The ground-state spin of Cr₈ as a fan of 6 triangles

All 8 sites are Cr³⁺ (s = 3/2). H = Σ J Sᵢ·Sⱼ over 13 bonds (model values, cm⁻¹):
J = 20 on 1–8, 2–8, 3–8, 4–8, 5–8, 6–8, 7–8
J = 8 on 1–2, 2–3, 3–4, 4–5, 5–6, 6–7
Without diagonalizing, which total spin from 0 to 12 has the least energy E(S)? M is the total Sᶻ.

Bounds are rounded outwards (lower ones down, upper ones up) unless marked “about”. Differences and the percentage come from the printed bounds.

Lieb–Mattis fails on the loop 1–2–8–1, with its 3 antiferromagnetic bonds. A best collinear state turns 8 down and frustrates 1–2, 2–3, 3–4, 4–5, 5–6, 6–7, for an energy −423 + 2×108 = −207 and |M| = 9.

S(A) sums the spins on the sites A, and a ⊗ b → c gives the sizes of two spins and of their sum. In a coupled state Sᵢ acts as gᵢS(A) (projection theorem), with g = 1 at first. Joining A to B adds the energy K times the product S(A)·S(B), where K = Σ J gᵢgⱼ over the bonds between them:
  Align S(1,3,5,7) to 6: g = 1/4.
  Align S(2,4,6) to 9/2: g = 1/3.
  S(1,3,5,7) with S(2,4,6), 6 ⊗ 9/2 → 15/2: product (63.75 − 42 − 24.75)/2 = −1.5, K = 6×8×(1/4)×(1/3) = 4, energy −6; g scales by (42 − 1.5)/63.75 = 54/85 and 31/85.
  S(1…7) with S₈, 15/2 ⊗ 3/2 → 6: product (42 − 63.75 − 3.75)/2 = −12.75, K = 4×20×(27/170) + 3×20×(31/255) = 20, energy −255.
So min E ≤ −6 − 255 = −261, with S = 6. A matrix-product state certifies E(5) ≤ −270.81. Any sector with a lower bound above that is out.

Split H − 175M into solvable pieces, whose minima add up to a lower bound. M′ is a piece's own M:
  4 S₁·S₂ − 12M′ is least at 3/2 ⊗ 3/2 → 2: 4×(−0.75) − 12×2 = −27; likewise S₆·S₇
  4 S₂·S₃ − 12M′ is least at 3/2 ⊗ 3/2 → 2: 4×(−0.75) − 12×2 = −27; likewise S₅·S₆
  8 S₃·S₄ − 24M′ is least at 3/2 ⊗ 3/2 → 2: 8×(−0.75) − 24×2 = −54; likewise S₄·S₅
  4 S₂·S(1,3) − 18M′ is least at 3/2 ⊗ 3 → 7/2: 4×0 − 18×(7/2) = −63; likewise S₆·S(5,7)
  2 S₈·S(2,3,4,5) − 11M′ is least at 3/2 ⊗ 6 → 9/2: 2×(−10.5) − 11×(9/2) = −70.5; likewise S₈·S(3,4,5,6)
  3 S₈·S(1,2,3,6,7) − 21M′ is least at 3/2 ⊗ 15/2 → 6: 3×(−12.75) − 21×6 = −164.25; likewise S₈·S(1,2,5,6,7)
  5 S₈·S(1,3,4,5,7) − 31M′ is least at 3/2 ⊗ 15/2 → 6: 5×(−12.75) − 31×6 = −249.75
  3 S₈·S(2…6) − 8M′ is least at 3/2 ⊗ 15/2 → 6: 3×(−12.75) − 8×6 = −86.25
  4 S₈·S(1,2,3,4,6,7) − 33M′ is least at 3/2 ⊗ 9 → 15/2: 4×(−15) − 33×(15/2) = −307.5; likewise S₈·S(1,2,4,5,6,7)
  S₈·S(1,2,3,5,6,7) − 6M′ is least at 3/2 ⊗ 9 → 15/2: −15 − 6×(15/2) = −60
Bonds in several pieces get their full J: 2×4 = 8 on 1–2, 2–3; 5 + 2×4 + 2×3 + 1 = 20 on 1–8; 2×4 + 3×3 + 2 + 1 = 20 on 2–8; 5 + 4 + 2×3 + 2×2 + 1 = 20 on 3–8; 5 + 2×4 + 3 + 2×2 = 20 on 4–8 (and bonds equivalent by symmetry). The pieces' fields total 2×33 + 31 + 2×21 + 18 + 12 + 6 = 175 on 1, 7; 2×33 + 2×21 + 18 + 2×12 + 11 + 8 + 6 = 175 on 2, 6; 33 + 31 + 24 + 21 + 18 + 12 + 2×11 + 8 + 6 = 175 on 3, 5; 2×33 + 31 + 2×24 + 2×11 + 8 = 175 on 4; 2×33 + 31 + 2×21 + 2×11 + 8 + 6 = 175 on 8. The sum is −2×27 − 2×27 − 2×54 − 2×63 − 2×70.5 − 2×164.25 − 249.75 − 86.25 − 2×307.5 − 60 = −1822.5, so at M = S, E(S) ≥ −1822.5 + 175S. That reaches −270.81 at S ≈ 8.87, and excludes S ≥ 9.

A moment bound minimizes ⟨H⟩ requiring only ⟨O†O⟩ ≥ 0 for spin polynomials O of a given degree (at degree 3, scalars and vectors on connected sites), and that S² acts as S(S+1) in the moments used. Optimality adds two facts about a sector's lowest state: ⟨[H, Sᵢ·Sⱼ×Sₖ]⟩ = 0, and ⟨[O, [H, O]]⟩ ≥ 0 for O = Σ c Sᵢ·Sⱼ. Certified bounds on E(S) (costs are for S = 5), with a dash where one wasn't run:
S | multiplets | degree 1 (16 moments, <0.1 s) ≥ | degree 2 (230, 0.1 s) ≥ | + optimality (230, 0.2 s) ≥ | + degree 3 (1195, 3 s) ≥ | trial ≤
0 | 364 | −255.01 | – | – | – | –
1 | 1000 | −296.32 | −235.61 | – | – | –
2 | 1400 | −321.74 | −251.71 | – | – | –
3 | 1505 | −342.52 | −263.42 | – | – | –
4 | 1351 | −359.00 | −270.75 | −270.17 | −268.32 | −267.88
5 | 1044 | −371.18 | −273.61 | −273.05 | −271.21 | −270.81
6 | 700 | −379.00 | −271.89 | −271.39 | −269.65 | −269.33
7 | 406 | −382.37 | −265.42 | – | – | –
8 | 202 | −381.14 | −253.94 | – | – | –
The spins not listed are already excluded.

Degree 1 removes S = 0; degree 2 removes S = 1 to 4, 7 and 8; optimality removes none; degree 3 removes S = 6. E(5) is enclosed to 0.4 cm⁻¹ (0.15% of 270.81). So the ground state has S = 5, and not the collinear 9. The lowest level of another spin lies between −269.65 + 270.81 = 1.16 and −269.33 + 271.21 = 1.88 cm⁻¹ higher. In H − hM, no higher spin crosses before h = 1.16 cm⁻¹, about 1.2 T at g = 2 (0.9337 cm⁻¹ per tesla).

Uncertified mean ⟨Sᶻᵢ⟩ at M = S = 5 in the last relaxation (trial state in brackets): 1.28 (1.28) on {1,7}, 0.70 (0.71) on {2,6}, 0.74 (0.74) on {3,5}, 0.81 (0.80) on {4}, −1.25 (−1.25) on {8}. Over all sites they add up to M, apart from rounding.